Electrons at fillings 1/6, 1/3 and 4/9 of graphene's N = 1 Landau level, near a stronger dielectric

Spin-polarized electrons on the infinite plane are confined to graphene's N = 1 Landau level, with ν particles per flux quantum. Lengths are in magnetic lengths ℓ, and energies in e²/ℓ. A half-space with 9 times the host's permittivity begins at distance 0.6, which gives each unit charge an image −0.8. The pair potential is v(r) = 1/r − 0.8/√(r² + 1.44), with transform v̂(k) = 2π(1 − 0.8 exp(−1.2k))/k. The level's form factor is F = 1 − (1/4)x, with x = k². We bound ε, the least interaction energy per particle less the uniform mean field, in this projected model.

Bounds are rounded outwards: lower ones and their terms down, and upper ones (the trial states' energies) up. Gaps and percentages come from the printed numbers.

The guiding centres Rⱼ have a structure factor s = ⟨|Σⱼ exp(ik·Rⱼ)|²⟩/N ≥ 0, averaged over angles and without the mean density's peak. Write x = k² and [f] = ∫s f exp(−x/2) dx. A particle has on average aₘ = 2ν − 2(−1)ᵐ + [Lₘ] ≥ 0 partners of relative angular momentum m, with Laguerre's Lₘ(x). The statistics make aₘ = 0 for even m. With U = (1 − (1/4)x)² v̂/(4π), ε = ε₀ + [U]/2, where ε₀ = −½∫U exp(−x/2) dx = −0.23302, rounded down. Since s ≥ 0, any W ≤ U has [W] ≤ [U]. A certificate is a W whose moment the constraints bound from below. Interval arithmetic proves each inequality for all x > 0.

Those are the pair constraints. For three-fermion operators O, ⟨O†O + OO†⟩ ≥ 0 gives matrix conditions on the same unknowns. T2 is for a pair with odd m and a hole with angular momentum j about it, up to some m + j. Its diagonal is aₘ/4 + [ψ] ≥ 1, where ψ = 2(i!/(i + l)!) xˡ Lᵢ⁽ˡ⁾(x)² exp(−x/2), i = min(m, j) and l = |m − j|. T1 is for three particles, up to some total angular momentum, and starts with 3a₁ + a₃ ≥ 16 − 16/(3ν).

ν = 1/6. Use T2 for m = 3 and j = 5, with ψ = (1/10)x²(10 − 10x + (5/2)x² − (1/6)x³)² exp(−x/2).
W = 0.2317L₀ + 0.1086L₁ + 0.0471L₂ + 0.0092L₃ + 0.0032ψ = 0.3966 − 0.2304x + 0.0747x²/2 − 0.0092x³/6 + 0.0032ψ ≤ U

x | 0.5 | 1 | 1.6 | 4 | 7.3 | 10 | 14.1
U | 0.3560 | 0.2135 | 0.1174 | 0 | 0.1220 | 0.3494 | 0.8415
W | 0.2925 | 0.2031 | 0.1173 | −0.0252 | 0.1214 | 0.3038 | 0.8402

So [W] = 0.3252 − 0.7932ν + 0.1086a₁ + 0.0084a₃ + 0.0032(a₃/4 + [ψ] − 1), and ε ≥ −0.23302 + 0.09650 = −0.13652.

ν = 1/3. Use T2 for m = 1 and j = 2, with ψ = x(2 − x)² exp(−x/2). The optimum with pair constraints alone violates it, with a₁/4 + [ψ] = 0.851.
W = 0.1962L₀ + 0.087625L₁ + 0.0328L₂ + 0.0029L₃ + 0.0121ψ = 0.319525 − 0.161925x + 0.0415x²/2 − 0.0029x³/6 + 0.0121ψ ≤ U

x | 0.5 | 1 | 2.3 | 4 | 5.5 | 7 | 12.2
U | 0.3560 | 0.2135 | 0.0518 | 0 | 0.0285 | 0.1027 | 0.5943
W | 0.2543 | 0.1852 | 0.0518 | −0.0009 | 0.0283 | 0.1010 | 0.5893

So [W] = 0.28905 − 0.63905ν + 0.0846a₁ + 0.0029a₃ + 0.0121(a₁/4 + [ψ] − 1), and ε ≥ −0.23302 + 0.03801 = −0.19501.

ν = 4/9.
W = 0.1938L₀ + 0.0831L₁ + 0.0376L₂ + 0.0073L₃ = 0.3218 − 0.1802x + 0.0595x²/2 − 0.0073x³/6 ≤ U

x | 0.5 | 1 | 2 | 3 | 4 | 6 | 10 | 15
U | 0.3560 | 0.2135 | 0.0754 | 0.0162 | 0 | 0.0489 | 0.3494 | 0.9688
W | 0.2390 | 0.1701 | 0.0707 | 0.0161 | −0.0009 | 0.0488 | 0.2781 | 0.2063

So [W] ≥ 0.02515 + 0.0612a₁ + 0.0073(3a₁ + a₃ − 4), and ε ≥ −0.23302 + 0.01257 = −0.22045.

Upper bounds come from Hartree–Fock states. Uniform occupation gives νε₀, and each density wave adds its direct energy less its exchange. Each crystal starts as named and is iterated towards self-consistency, which changes its pattern where marked.

State | ν = 1/6 | ν = 1/3 | ν = 4/9
uniform occupation | −0.0388 | −0.0776 | −0.1035
stripes | −0.1051 (period 4.9) | −0.1516 (period 4.1) | −0.1699 (period 3.9)
triangular Wigner crystal | −0.1230 | −0.1693 | −0.1798
triangular crystal of 2-particle bubbles | −0.1166 (relaxed to a honeycomb) | −0.1345 | −0.1646
triangular crystal of 3-particle bubbles | – | −0.1017 | −0.1454

Optimized lower bounds follow, first from the pair constraints up to a given m, and last with one group of them left out.

Constraints | ν = 1/6 | ν = 1/3 | ν = 4/9 | Time
s ≥ 0 alone | −0.2331 | −0.2331 | −0.2331 | –
m ≤ 1 | −0.1954 | −0.2222 | −0.2317 | 0.07 s
m ≤ 3 | −0.1366 | −0.1967 | −0.2259 | 0.1 s
m ≤ 5 | −0.1293 | −0.1967 | −0.2226 | 0.1 s
m ≤ 7 | −0.1277 | −0.1967 | −0.2225 | 0.1 s
m ≤ 11 | −0.1274 | −0.1956 | −0.2220 | 0.2 s
m ≤ 15 | −0.1274 | −0.1952 | −0.2220 | 0.2 s
m ≤ 19 | −0.1273 | −0.1952 | −0.2220 | 0.2 s
pairs and T1 to 15 | −0.1273 | −0.1952 | −0.2166 | 0.4 s
pairs and T2 to 4 | −0.1273 | −0.1939 | −0.2214 | 0.3 s
pairs and T2 to 10 | −0.1273 | −0.1891 | −0.2063 | 0.4 s
pairs and T1 to 15 and T2 to 16 | −0.1272 | −0.1885 | −0.2053 | 2.3 s
m ≤ 19 without the statistics' zeros | −0.1274 | −0.1964 | −0.2239 | –
m ≤ 19 without aₘ ≥ 0 | −0.2261 | −0.2275 | −0.2284 | –

With gaps relative to the best trial state's gain over uniform occupation:
At ν = 1/6, −0.1272 ≤ ε ≤ −0.1230 (5.0%); T1 and T2 close 2.3% of the gap that pairs leave.
At ν = 1/3, −0.1885 ≤ ε ≤ −0.1693 (21%); T1 and T2 close 26% of the gap that pairs leave.
At ν = 4/9, −0.2053 ≤ ε ≤ −0.1798 (33%); T1 and T2 close 40% of the gap that pairs leave.

The first amplitudes at the relaxations' optima are uncertified, and 0 means under 0.0005.

m | 1 | 3 | 5 | 7
pseudopotential Vₘ | 0.202 | 0.0815 | 0.0535 | 0.0426
ν = 1/6: aₘ with pair constraints | 0 | 0 | 0 | 0
with T1 and T2 | 0 | 0 | 0 | 0
in the best trial state | 0.002 | 0.05 | 0.29 | 0.81
ν = 1/3: aₘ with pair constraints | 0 | 0.38 | 4.96 | 0.88
with T1 and T2 | 0 | 1.43 | 2.49 | 1.37
in the best trial state | 0.28 | 1.40 | 2.08 | 1.52
ν = 4/9: aₘ with pair constraints | 0 | 3.39 | 3.17 | 0
with T1 and T2 | 0.35 | 3.08 | 1.89 | 0.97
in the best trial state | 0.83 | 2.32 | 2.05 | 1.29